Partition function of an Ising spin glass on a 3×6 square grid

Spins σ = ±1 on sites a to r have H = −ΣJσσ′ over 27 bonds.
J = 1: bc, ci, de, ef, ek, gh, gm, ij, jk, jp, lr, mn, qr
J = −1: ab, fl, op
J = 3: bh, cd, dj, hi, io, kl, no, pq
J = −3: ag, hn, kq
Bound ln Z at kT = 4.

Bounds are rounded outwards (lower ones down, upper ones up), and the gaps between them come from the printed numbers.

As a trial state, keep only the tree ag, bh, cd, ci, de, dj, fl, gh, hi, io, kl, kq, lr, mn, no, op, pq. Correlations multiply along it, with t₁ = tanh(1/4) = 0.2449 and t₃ = tanh(3/4) = 0.6351, so the other bonds' J⟨σσ⟩ are: ab via gh, t₁t₃²; bc via hi, t₁t₃²; ef via dciopqkl, −t₁⁴t₃⁵; ek via dciopq, t₁³t₃⁴; gm via hion, t₁²t₃³; hn via io, −3t₃³; ij via cd, t₁t₃²; jk via dciopq, t₁²t₃⁵; jp via dcio, −t₁²t₃³; qr via kl, −t₁t₃². Gibbs–Bogoliubov adds (2t₁t₃² − 3t₃³ + t₁³t₃⁴ + t₁²t₃⁵ − t₁⁴t₃⁵)/T to 18 ln 2 + 10 ln cosh(3/4) + 7 ln cosh(1/4), so ln Z ≥ 15.135. Retuning the tree's correlations gives 15.218, with ci moving most, to 0.43.

If a random tree contains each bond with probability ρ, then H is the mean of tree models with couplings J/ρ, and convexity bounds ln Z from above. With the two trees
ag, bc, cd, de, dj, fl, gh, gm, hi, hn, ij, io, jk, kl, kq, pq, qr
ab, ag, bh, cd, ci, ef, ek, hn, io, jp, kl, kq, lr, mn, no, op, pq
equally likely, ln Z ≤ 18 ln 2 + 8 ln cosh(1/2) + 7 ln cosh(3/4) + 2 ln cosh(3/2) ≤ 16.957. Weighting all spanning trees by Π|J| makes ρ = |J| times the effective resistance: it runs from about 0.41 on ci to about 0.85 on ag. The unrounded values give 16.978.

Any n sites can hold Σρ ≤ n − 1, and within that limit the best ρ evens out |J|/ρ. Taking the densest part each time, and then contracting it, gives the bonds among h, i, n, o, with Σ|J| = 12 for three tree bonds; then bc, bh, cd, ci, dj, ij, jk, jp, kl, kq, op, pq, with Σ|J| = 24 for eight tree bonds; then ag, with Σ|J| = 3 for one tree bond; then the rest, with Σ|J| = 10 for five tree bonds. So ln Z ≤ 18 ln 2 + 3 ln cosh(1) + 9 ln cosh(3/4) + 5 ln cosh(1/2) ≤ 16.703, whatever the signs.

Splitting Z by the relative signs of some spins merges them into one, which feels the sum of their fields. Each line bounds one branch's ln Z with its own best ρ, after any constant ΣJσσ′/T among the merged spins.
i = n: field c + j + m + 6o; 17 ln 2 + ln cosh(3/2) + 7 ln cosh(3/4) + 2 ln cosh(5/8) + 4 ln cosh(1/2) + 2 ln cosh(3/8) ≤ 15.4323
i = −n: field c + 6h + j − m; 17 ln 2 + ln cosh(3/2) + 8 ln cosh(3/4) + 6 ln cosh(1/2) + ln cosh(1/4) ≤ 15.4567
i = n = b: field −a + 2c + 3h + j + m + 6o; 16 ln 2 + ln cosh(3/2) + 9 ln cosh(3/4) + 5 ln cosh(1/2) ≤ 14.871
i = n = −b: field a − 3h + j + m + 6o; 16 ln 2 + ln cosh(3/2) + 7 ln cosh(3/4) + 7 ln cosh(1/2) ≤ 14.595
i = −n = b: field −a + 2c + 9h + j − m; 16 ln 2 + ln cosh(9/4) + 7 ln cosh(3/4) + 6 ln cosh(1/2) + ln cosh(1/4) ≤ 15.218
i = −n = −b: field a + 3h + j − m; 16 ln 2 + 7 ln cosh(3/4) + 6 ln cosh(1/2) + 2 ln cosh(1/4) ≤ 13.681
The table sums Z over these branches and those of further splits, giving each its own retuned tree for the lower bound. The spins are picked greedily for the upper bound, in an untimed search. Gaps are relative to ln Z − 18 ln 2, which by enumeration is 3.164.
spins merged | ln Z ≥ | ln Z ≤ | gap | time
in | 15.453 | 16.138 | 22% | 0.2 s
inb | 15.475 | 16.118 | 20% | 0.3 s
inbg | 15.522 | 16.018 | 16% | 0.5 s
inbgd | 15.542 | 15.984 | 14% | 1 s
inbgda | 15.541 | 15.984 | 14% | 2 s
inbgdac | 15.542 | 15.984 | 14% | 3 s
inbgdach | 15.542 | 15.984 | 14% | 6 s

Of ten rings of 4 bonds, eflk, ghnm, hion, ijpo, jkqp and klrq are frustrated. Enumeration gives the levels −37 (×8), −35 (×34), −33 (×108), −31 (×190), … and ln Z = 15.641. Bethe's choice ρ = 1 gives 15.812. At other temperatures, without branching, ln Z is bounded as follows.
T | tree ≥ | exact | reweighted ≤
16 | 12.66 | 12.70 | 12.77
8 | 13.20 | 13.34 | 13.62
2 | 21.93 | 22.64 | 26.32
1 | 39.40 | 39.72 | 49.81